An electron and a repulsive charge in a magic-angle cone with a Neumann wall: local-energy bounds

In effective atomic units, H = −½∇² + 1/r acts in the 3D continuum region r < 3, cos θ > 1/√3, with ∂ψ/∂r = 0 at r = 3 and ψ = 0 on the cone. Bound E, the lowest level with the angular factor 3cos²θ − 1, from both sides. Levels are counted within that sector.

Bounds, including intermediate ones, are rounded outwards (lower ones down, upper ones up). Gaps and shortfalls come from the printed numbers.

Since 1/r ≥ 1/3, and the lowest level without it is at least 0.6205, E ≥ 0.9538.

The angular factor is an eigenfunction of the angular Laplacian with eigenvalue −6. Put r = 3x and write the radial function as r² f(x). On 0 < x < 1,
  Hf = [−x f″ − 6f′ + 6f]/(18x).
The boundary condition is f′(1) = −2f(1). If f > 0 inside, E lies between the extremes of the local energy e = Hf/f (Barta). For e to stay finite, f needs f′(0) = f(0) (the cusp).

For f = a₀ + a₁x + a₂x² that means a₀ − a₁ = 0 and 2a₀ + 3a₁ + 4a₂ = 0, so f = 4 + 4x − 5x². Then e = (47 − 15x)/(36 + 36x − 45x²), which is least near x = 0.58 and greatest at x = 0, so 0.917 ≤ E ≤ 47/36.

Degree 4 allows:
  f = 3 + 3x − 3x² − 3x³ + 2x⁴,
  f′ = 3 − 6x − 9x² + 8x³,
  f″ = −6 − 18x + 24x²,
  18x·Hf = 60x + 54x² − 90x³ + 12x⁴,
  e = (10 + 9x − 15x² + 2x³)/(9 + 9x − 9x² − 9x³ + 6x⁴).
Expand both polynomials in x^j(1 − x)^(4 − j):
j | numerator | denominator | ratio
0 | 10 | 9 | 1.111
1 | 49 | 45 | 1.089
2 | 72 | 72 | 1.000
3 | 39 | 36 | 1.083
4 | 6 | 6 | 1.000
The denominators are positive, so f has no other zero and e is a weighted mean of the ratios. Rows 2 and 0, rounded outwards, prove 1.000 ≤ E ≤ 1.112.

Degree 6 does better:
  f = 19 + 19x − 17x² − 19x³ + 5x⁴ + 10x⁵ − 4x⁶,
  f′ = 19 − 34x − 57x² + 20x³ + 50x⁴ − 24x⁵,
  f″ = −34 − 114x + 60x² + 200x³ − 120x⁴,
  18x·Hf = 352x + 354x² − 294x³ − 470x⁴ + 324x⁵ − 24x⁶,
  e = (176 + 177x − 147x² − 235x³ + 162x⁴ − 12x⁵)/(171 + 171x − 153x² − 171x³ + 45x⁴ + 90x⁵ − 36x⁶).
Expand both polynomials in x^j(1 − x)^(6 − j):
j | numerator | denominator | ratio
0 | 176 | 171 | 1.02924
1 | 1233 | 1197 | 1.03008
2 | 3378 | 3267 | 1.03398
3 | 4467 | 4347 | 1.02761
4 | 2985 | 2889 | 1.03323
5 | 960 | 936 | 1.02564
6 | 121 | 117 | 1.03419
Rows 5 and 6 prove 1.02564 ≤ E ≤ 1.03419. Subdivision sharpens that to 1.02923 ≤ E ≤ 1.03419, with e least at x = 0.

The next level in the sector is Δ ≈ 2.53 higher. Polynomials fitted to flatten e about a numerical solution's energy, checked exactly, give:
degree | lower | upper | gap/Δ | seconds
4 | 1.020 | 1.036 | 0.0063 | 0.008
6 | 1.03072 | 1.03105 | 1.3e-4 | 0.009
8 | 1.0308739 | 1.0308778 | 1.5e-6 | 0.01
10 | 1.030875897 | 1.030875924 | 1.1e-8 | 0.02

At E ≈ 1.0309 the eigenfunction's series begins 1 + x − 0.897x² − 0.997x³ + 0.296x⁴ + 0.406x⁵, and f/19 begins 1 + x − 0.895x² − x³ + 0.263x⁴ + 0.526x⁵. The printed f of degree 6 has ⟨r⟩ ≈ 2.524, against 2.524 for the eigenfunction (both uncertified). Its bounds are 0.0020 Δ apart, while its mean energy is only 6.9e-8 Δ above E (from unrounded values). The comparison bound falls short of the best upper bound by 0.030 Δ (potential's minimum).

Local-energy bounds on the same level with ∂ψ/∂r = −σψ at r = 3:
σ | lower | upper
0 | 1.0308 | 1.0309
0.3 | 1.2347 | 1.2348
3 | 1.9746 | 1.9747
∞ (ψ = 0) | 2.3828 | 2.3829